Do the charges −1, −1 and 0.95 bind at masses 1, 0.9 and 1?

In the 3D continuum (ħ = 1), three particles with masses 1, 0.9 and 1 and charges −1, −1 and 0.95 have
H = p₁²/2 + 5p₂²/9 + p₃²/2 + 1/r₁₂ − 0.95/r₁₃ − 0.95/r₂₃.
E is the bottom of the spectrum at zero total momentum, with no exchange symmetry imposed.

Final and intermediate bounds are rounded outwards (lower ones down, upper ones up), with their coefficients rounded in the safe direction. Percentages come from the printed numbers.

1. The threshold. The atom 13 has reduced mass 1/2 and energy −0.225625 and the atom 23 has reduced mass 9/19 and energy −0.21375, so binding means E < −0.225625. Far away, particle 2 feels 1/(20r), so any binding has to come from short distances.

2. One exponential. Any state's mean energy bounds E from above. Put r₁₂ = x + y, r₁₃ = x + z, r₂₃ = y + z, with volume r₁₂r₁₃r₂₃ dx dy dz. For the weight exp(−αx − βy − γz), let Π = αβγ. In units of 1/Π³, the overlap (the integral of 1) is 2(α + β + γ)(αβ + αγ + βγ) − 4Π, and the integral of 1/r₁₂ is 2α²β² + (α + β + γ)Π. By parts, ψ = e^(−F) has ⟨p²⟩ = ⟨∇²F⟩/2. Between two exponentials with exponents a, b and a′, b′ at a particle, its p² gives (a + b)(a′ + b′) − (ab′ + a′b)(1 − cos θ), with θ the angle there, and the integral of 1 − cos θ₁ is 4α²(β + γ). Take ψ = exp(−13r₁₃/2 − r₂₃/2).
ψ² has (α, β, γ) = (13, 1, 14), Π = 182 and overlap 2·28·209 − 4·182 = 10976. 1/r₁₂ gives 2·13² + 5096 = 5434, 1/r₁₃ gives 2·182² + 5096 = 71344 and 1/r₂₃ gives 2·14² + 5096 = 5488.
Then p₁² gives (13/2)·71344 = 463736, p₂² gives (1/2)·5488 = 2744 and p₃² gives (13/2)·71344 + (1/2)·5488 = 466480. The kinetic energy is (1/2)·463736 + (5/9)·2744 + (1/2)·466480 = 4199692/9 and the net attraction is −5434 + 0.95·71344 + 0.95·5488 = 67556.4.
Multiplying the exponents by λ gives ⟨H⟩ ≤ 42.5139λ² − 6.15491λ. At λ ≈ 0.07239, E ≤ −6.15491²/(4·42.5139) ≤ −0.22276. That is 1.3% above −0.225625.

3. Two exponentials. Take ψ = φ + 0.8χ, with φ = exp(−13r₁₃ − r₂₃) and χ = exp(−3r₁₃ − 12r₂₃).
φ² has (α, β, γ) = (26, 2, 28), Π = 1456 and overlap 2·56·836 − 4·1456 = 87808. 1/r₁₂ gives 2·52² + 81536 = 86944, 1/r₁₃ gives 2·728² + 81536 = 1141504 and 1/r₂₃ gives 2·56² + 81536 = 87808.
Then p₁² gives 13·1141504 = 14839552, p₂² gives 87808 and p₃² gives 13·1141504 + 87808 = 14927360. The kinetic energy is (1/2)·14839552 + (5/9)·87808 + (1/2)·14927360 = 134390144/9 and the net attraction is −86944 + 0.95·1141504 + 0.95·87808 = 1080902.4.
φχ has (α, β, γ) = (16, 13, 29), Π = 6032 and overlap 2·58·1049 − 4·6032 = 97556. 1/r₁₂ gives 2·208² + 349856 = 436384, 1/r₁₃ gives 2·464² + 349856 = 780448 and 1/r₂₃ gives 2·377² + 349856 = 634114. The three 1 − cos θ give 43008, 30420 and 97556.
Then p₁² gives 39·97556 = 3804684, p₂² gives 12·97556 = 1170672 and p₃² gives 210·97556 − 159·97556 = 4975356. The kinetic energy is (1/2)·3804684 + (5/9)·1170672 + (1/2)·4975356 = 15121180/3 and the net attraction is −436384 + 0.95·780448 + 0.95·634114 = 907449.9.
χ² has (α, β, γ) = (6, 24, 30), Π = 4320 and overlap 2·60·1044 − 4·4320 = 108000. 1/r₁₂ gives 2·144² + 259200 = 300672, 1/r₁₃ gives 2·180² + 259200 = 324000 and 1/r₂₃ gives 2·720² + 259200 = 1296000.
Then p₁² gives 3·324000 = 972000, p₂² gives 12·1296000 = 15552000 and p₃² gives 3·324000 + 12·1296000 = 16524000. The kinetic energy is (1/2)·972000 + (5/9)·15552000 + (1/2)·16524000 = 17388000 and the net attraction is −300672 + 0.95·324000 + 0.95·1296000 = 1238328.
Relative to φ², the other two have the weights 1.6·(7/29)³ ≈ 0.02250195 and 0.64·(91/270)³ ≈ 0.02450264. The sums are about 92649.5 for the norm, 15471700 for the kinetic energy and 1131660 for the attraction.
Multiplying the exponents by λ gives ⟨H⟩ ≤ 166.992λ² − 12.2144λ. At λ ≈ 0.03657, E ≤ −12.2144²/(4·166.992) ≤ −0.22335.

Result: E ≤ −0.225625, the threshold itself. The trial states reach only −0.22335, so they fail to prove binding. Their failure doesn't prove its absence.

Second case. Three particles with masses 1, 0.9 and 1 and charges −1, −1 and 1 have
H = p₁²/2 + 5p₂²/9 + p₃²/2 + 1/r₁₂ − 1/r₁₃ − 1/r₂₃.

1. The threshold. The atom 13 has reduced mass 1/2 and energy −1/4 and the atom 23 has reduced mass 9/19 and energy −9/38, so binding means E < −1/4.

2. One exponential. Take ψ = exp(−13r₁₃/2 − r₂₃/2).
ψ² has (α, β, γ) = (13, 1, 14), Π = 182 and overlap 2·28·209 − 4·182 = 10976. 1/r₁₂ gives 2·13² + 5096 = 5434, 1/r₁₃ gives 2·182² + 5096 = 71344 and 1/r₂₃ gives 2·14² + 5096 = 5488.
Then p₁² gives (13/2)·71344 = 463736, p₂² gives (1/2)·5488 = 2744 and p₃² gives (13/2)·71344 + (1/2)·5488 = 466480. The kinetic energy is (1/2)·463736 + (5/9)·2744 + (1/2)·466480 = 4199692/9 and the net attraction is −5434 + 71344 + 5488 = 71398.
Multiplying the exponents by λ gives ⟨H⟩ ≤ 42.5139λ² − 6.50491λ. At λ ≈ 0.07650, E ≤ −6.50491²/(4·42.5139) ≤ −0.24882. That is 0.47% above −1/4.

3. Two exponentials. Take ψ = φ + 0.8χ, with φ = exp(−2r₁₃ − 6r₂₃) and χ = exp(−6r₁₃ − r₂₃).
φ² has (α, β, γ) = (4, 12, 16), Π = 768 and overlap 2·32·304 − 4·768 = 16384. 1/r₁₂ gives 2·48² + 24576 = 29184, 1/r₁₃ gives 2·64² + 24576 = 32768 and 1/r₂₃ gives 2·192² + 24576 = 98304.
Then p₁² gives 2·32768 = 65536, p₂² gives 6·98304 = 589824 and p₃² gives 2·32768 + 6·98304 = 655360. The kinetic energy is (1/2)·65536 + (5/9)·589824 + (1/2)·655360 = 688128 and the net attraction is −29184 + 32768 + 98304 = 101888.
φχ has (α, β, γ) = (8, 7, 15), Π = 840 and overlap 2·30·281 − 4·840 = 13500. 1/r₁₂ gives 2·56² + 25200 = 31472, 1/r₁₃ gives 2·120² + 25200 = 54000 and 1/r₂₃ gives 2·105² + 25200 = 47250. The three 1 − cos θ give 5632, 4508 and 13500.
Then p₁² gives 12·13500 = 162000, p₂² gives 6·13500 = 81000 and p₃² gives 56·13500 − 38·13500 = 243000. The kinetic energy is (1/2)·162000 + (5/9)·81000 + (1/2)·243000 = 247500 and the net attraction is −31472 + 54000 + 47250 = 69778.
χ² has (α, β, γ) = (12, 2, 14), Π = 336 and overlap 2·28·220 − 4·336 = 10976. 1/r₁₂ gives 2·24² + 9408 = 10560, 1/r₁₃ gives 2·168² + 9408 = 65856 and 1/r₂₃ gives 2·28² + 9408 = 10976.
Then p₁² gives 6·65856 = 395136, p₂² gives 10976 and p₃² gives 6·65856 + 10976 = 406112. The kinetic energy is (1/2)·395136 + (5/9)·10976 + (1/2)·406112 = 3660496/9 and the net attraction is −10560 + 65856 + 10976 = 66272.
Relative to φ², the other two have the weights 1.6·(32/35)³ ≈ 1.2228292 and 0.64·(16/7)³ ≈ 7.6426822. The sums are about 116778.3 for the norm, 4099224 for the kinetic energy and 693710.4 for the attraction.
Multiplying the exponents by λ gives ⟨H⟩ ≤ 35.1027λ² − 5.94040λ. At λ ≈ 0.08461, E ≤ −5.94040²/(4·35.1027) ≤ −0.25132.

Result: E ≤ −0.25132. The system is bound by at least 0.25132 − 1/4 = 0.00132, or about 0.53% of the atom's binding energy, which step 2's state missed. A large basis gives −0.25597 (uncertified), so the proof finds about 22% of the binding.
Step 3's state has ⟨1/r₁₂⟩ ≤ 0.108, ⟨1/r₁₃⟩ ≈ 0.436 and ⟨1/r₂₃⟩ ≈ 0.174. So it stays below −1/4 while the coefficient of 1/r₁₂ is under 1 + 0.00132/0.108 ≥ 1.012.